Two protons and two neutrons in the 0g9/2 shell with a delta force: bounds on the lowest I = 2, T = 0 level

Two protons and two neutrons occupy one j = 9/2 orbit, a finite basis of 20 states, as in the simplest model of ⁸⁴Mo on a ⁸⁰Zr core. In MeV,
H = −2 n₀ − 1.55 n₁ − 0.48 n₂ − 0.67 n₃ − 0.25 n₄ − 0.55 n₅ − 0.15 n₆ − 0.6 n₇ − 0.08 n₈ − 1.09 n₉,
where n_J counts the pairs of angular momentum J = 0, …, 9 (isospin 1 for even J, 0 for odd). The pair energies are those of an attractive contact force whose spin-triplet strength is 1.5 times its singlet strength, scaled and rounded. Bound E, the lowest of the six levels with total spin I = 2 and isospin T = 0.

Bounds are rounded outwards (lower ones down, upper ones up). Gaps and percentages come from the printed numbers.

⟨H⟩ depends only on the mean n_J ≥ 0, so minimizing it under any conditions that every state obeys bounds E from below. There are 4·3/2 = 6 pairs, so E ≥ 6·(−2) = −12. Written as a sum over pairs, T² fixes Y = n₀ + n₂ + n₄ + n₆ + n₈ at T(T + 1)/2 + 3·4·2/8 = 3. Likewise I² fixes X = 2 n₁ + 6 n₂ + 12 n₃ + 20 n₄ + 30 n₅ + 42 n₆ + 56 n₇ + 72 n₈ + 90 n₉ at I(I + 1) + 4·2·j(j + 1) = 6 + 198 = 204. These sum rules give −9.62, at n₀ = 3, n₁ = 3/4 and n₉ = 9/4.

The square of the rank-k multipole operator (k = 2, …, 9) can't be negative. Recoupled into pairs, it is G_k = 4 + 2 Σ R_k(J) n_J ≥ 0, with R_k(J) = −10(−1)^J{9/2 9/2 J; 9/2 9/2 k} (a 6j symbol). The isovector one (k ≥ 1) is G′_k = 12 + 2 (Σ_(J even) − 3 Σ_(J odd)) R_k(J) n_J ≥ 0. The SO(5) quasi-spin Casimir gives n₀ = [(4 − v)(22 − v)/4 + t(t + 1)]/10 at seniority v and reduced isospin t. State counting allows (v, t) = (2, 1) and (4, 0), with n₀ = 6/5 and 0, so n₀ ≤ 6/5.

Of these 18 inequalities the minimum violates six. Each step imposes the violated one that raises the bound most. Only the closest runners-up are named.
1. Imposing n₀ ≤ 6/5 gives E ≥ −6.94, at n₀ = 6/5, n₁ = 48/55, n₂ = 9/5 and n₉ = 117/55. In its place, G₅ (which was −2.4) would give −8.30, G₇ (which was −1.8) would give −8.73 and G₃ (which was −1.8) would give −8.73.
Now all 18 hold. The linear program's multipliers give a certificate, in which no term after the first is negative in this sector. Using Σ n_J = 6,
H = −7629/1100 + (1821/2200) n₃ + (69/440) n₄ + (939/1100) n₅ + (39/275) n₆ + (1469/2200) n₇ + (11/200) n₈ + (131/88) (6/5 − n₀) + (577/550) (Y − 3) + (23/4400) (X − 204) ≥ −7629/1100.
Leaving out one group at a time, the linear program falls to −8.06 without seniority, and can spare the G′_k, the even-rank G_k or the odd-rank G_k.

Trial states in this sector bound E from above. One of greatest G₂, with n_J ≈ 0.87, 0.65, 1.77, 0.32, 0.34, 0.03, 0.01, 0.002, 0.0002, 2.00, gives E ≤ −6.10. The best I = 2, T = 0 vector in 136 determinants (30 ms), with n_J ≈ 1.05, 0.62, 1.54, 0.28, 0.33, 0.09, 0.07, 0.11, 0.01, 1.89, gives E ≤ −6.25. The best vector's excess of 0.69 MeV over −6.94 comes from the certificate's terms (multiplier times value in the unrounded state), led by (1821/2200)·0.284 for n₃ (34%), (131/88)·0.152 for (6/5 − n₀) (33%), (939/1100)·0.0906 for n₅ (11%), (1469/2200)·0.114 for n₇ (11%) and (69/440)·0.329 for n₄ (7%). The other 4% is rounding and smaller terms.

For O of the form a†a†a† (T1) or a†a†a (T2), the three-body terms of O†O + OO† ≥ 0 cancel, which leaves 49 matrix conditions on the n_J, of size ≤ 10. Step 1 violates seven, above all T2 at rank 11/2 and isospin 1/2. That one implies −22 n₀ + 105 n₁ − 13 n₂ + 154 n₃ + 15 n₄ + 78 n₅ + 26 n₆ + 44 n₇ + 38 n₈ − 29 n₉ ≥ 0, where step 1 has −20, and this cut alone gives −6.93. With all 49, a minimum (uncertified) has n_J ≈ 1.20, 1.00, 1.37, 0.00, 0.32, 0.004, 0.00, 0.00, 0.11, 1.99.
conditions | E ≥ | gap | time
sum rules | −9.62 | 108% | <1 ms
linear program | −6.94 | 22% | 2 ms
+ T1 | −6.94 | 22% | 40 ms
+ T2 | −6.88 | 20% | 0.1 s
Gaps to the upper bound are shares of the 3.13 MeV of binding below −3.12, the mean energy of all T = 0 states. So −6.88 ≤ E ≤ −6.25 MeV, with the lower bound from the T2 row, whose own certificate isn't printed.

Nearby spins have these numbers of levels, two lower bounds and upper bound.
I | levels | linear program | + T1, T2 | E ≤
0 | 3 | −8.02 | −7.46 | −7.37
2 | 6 | −6.94 | −6.88 | −6.25
3 | 2 | −5.12 | −4.82 | −3.62
4 | 7 | −6.86 | −6.79 | −5.66
5 | 4 | −5.02 | −4.76 | −3.63
6 | 7 | −6.74 | −6.66 | −5.29
7 | 4 | −4.87 | −4.66 | −3.63
8 | 7 | −6.56 | −6.44 | −5.12
The lowest T = 0 level lies at or below −7.37. Run on all 15 possible spins, listed or not, the linear program proves that it has I = 0, the least bound among the rest being −6.94 at I = 2.